Rydberg blockade on a 39-site patch of the kagome lattice, at detuning Δ = 0.5

39 atoms sit on a triangular grid of spacing 1 (dots are empty):
 .   .   .   .   .   .   1   .
   .   .   .   2   .   3   .
 .   .   .   4   5   6   .   .
   7   .   8   .   9   .   .
 .  10  11  12  13  14  15   .
   .  16   .  17   .  18   .
19  20  21  22  23  24  25  26
  27   .  28   .  29   .  30
 .  31  32  33  34  35  36  37
   .   .   .  38   .   .   .
 .   .   .   .  39   .   .   .
A radius of 1.9 blockades 112 pairs. No such pair may be doubly excited. In units of half the Rabi frequency, H = −Σ σˣᵢ − Δk on the allowed configurations, where k counts excited atoms and Δ = 0.5. Bound the lowest energy E₀.

Bounds, including those on Hψ/ψ, ⟨k⟩ and the cliques' levels, are rounded outwards (lower ones down, upper ones up). Widths come from the printed bounds.

Keeping the blockade only inside the cliques {1,3}, {2,5,6}, {4,8,12}, {7,10,11}, {9,14,15}, {13,17,23}, {16,21,22}, {18,24,25}, {19,20,27}, {26,30,37}, {28,31,32}, {29,35,36}, {33,34,38}, {39} enlarges the space, which can only lower the energy. Each clique is then a superatom whose drive grows as √size, with lowest level −(0.5 + √(0.25 + 4×3))/2 = −2, −(0.5 + √(0.25 + 4×2))/2 > −1.687 and −(0.5 + √(0.25 + 4×1))/2 > −1.281, so E₀ ≥ −12×2 − 1.687 − 1.281 = −26.968. Keeping it inside the larger parts {1…19} and {20…39}, with 2092 and 1654 states, certified diagonalization gives E₀ ≥ −11.453 − 10.833 = −22.286.

Off-diagonal elements are ≤ 0, so E₀ ≥ min Hψ/ψ for any ψ > 0 (Barta). The N(k) configurations with k excitations leave at most F(k) atoms free to be excited. Take ψ = 0.69ᵏ. Then Hψ/ψ (last column) is lowest for an excited set that leaves the most free:
k | N | F | −k/0.69 − 0.5k − 0.69F ≥
0 | 1 | 39 | −26.91
1 | 39 | 37 | −27.48
2 | 629 | 34 | −27.36
3 | 5523 | 31 | −27.24
4 | 29,301 | 27 | −26.43
5 | 98,767 | 24 | −26.31
6 | 217,009 | 21 | −26.19
7 | 314,379 | 19 | −26.76
8 | 300,883 | 16 | −26.64
9 | 189,378 | 13 | −26.52
10 | 77,672 | 10 | −26.4
11 | 20,439 | 8 | −26.97
12 | 3350 | 5 | −26.85
13 | 313 | 2 | −26.73
14 | 12 | 0 | −27.29
So this ψ gives E₀ ≥ −27.48. From above, ψ = 0.65ᵏ weights the rows by N×0.4225ᵏ, mostly k = 2 (2.2%), k = 3 (8.0%), k = 4 (17.9%), k = 5 (25.6%), k = 6 (23.7%), k = 7 (14.5%), k = 8 (5.9%) and k = 9 (1.6%). The unrounded weights give ⟨k⟩ ≥ 5.363, so E₀ ≤ −(0.5 + 2/0.65)⟨k⟩ ≤ −19.18.

Now let ψ be any function of k. Barta gives E₀ ≥ −26.55 if every ratio r(k) = ψ(k+1)/ψ(k) has F(k)r(k) ≤ 26.55 − 0.5k − k/r(k−1). Rounding each down:
  r(0) = 26.55/39 → 0.68076
  r(1) = (26.55 − 0.5 − 1/0.68076)/37 → 0.66435
  r(2) = (26.55 − 1 − 2/0.66435)/34 → 0.66292
  r(3) = (26.55 − 1.5 − 3/0.66292)/31 → 0.66208
  r(4) = (26.55 − 2 − 4/0.66208)/27 → 0.68549
  r(5) = (26.55 − 2.5 − 5/0.68549)/24 → 0.69816
  r(6) = (26.55 − 3 − 6/0.69816)/21 → 0.71218
  r(7) = (26.55 − 3.5 − 7/0.71218)/19 → 0.69584
  r(8) = (26.55 − 4 − 8/0.69584)/16 → 0.69081
  r(9) = (26.55 − 4.5 − 9/0.69081)/13 → 0.69398
  r(10) = (26.55 − 5 − 10/0.69398)/10 → 0.71403
  r(11) = (26.55 − 5.5 − 11/0.71403)/8 → 0.70556
  r(12) = (26.55 − 6 − 12/0.70556)/5 → 0.70844
  r(13) = (26.55 − 6.5 − 13/0.70844)/2 → 0.84991
and finally 26.55 − 7 − 14/0.84991 ≈ 3.1 ≥ 0. This is a tridiagonal eigenproblem with squared off-diagonals (k+1)F(k) = 39, 74, 102, 124, 135, 144, 147, 152, 144, 130, 110, 96, 65, 28. Rayleigh's upper bound replaces F(k) by its mean (k+1)N(k+1)/N(k), giving 39, 64.5, 79.0, 84.9, 84.3, 79.1, 71.0, 61.3, 51.0, 41.0, 31.8, 23.6, 15.8, 7.51.

Barta's and Rayleigh's bounds, each optimized separately, with parameters counted after symmetry and widths relative to the 12.25 that driving provably gains below −7:
  ψ(k), from the two tridiagonal eigenvalues (14 parameters): [−26.55, −19.25], 60%
The larger parts do better from below, and narrow that to [−22.286, −19.25], 25%.

Elsewhere ψ(k) gives [−8.56, −7.47] at Δ = −4, [−22.87, −16.83] at Δ = 0, [−40.48, −31.96] at Δ = 2 and [−281.42, −280.37] at Δ = 20. For large Δ the ends approach −14Δ − 28/Δ and −14Δ − 7.51/Δ.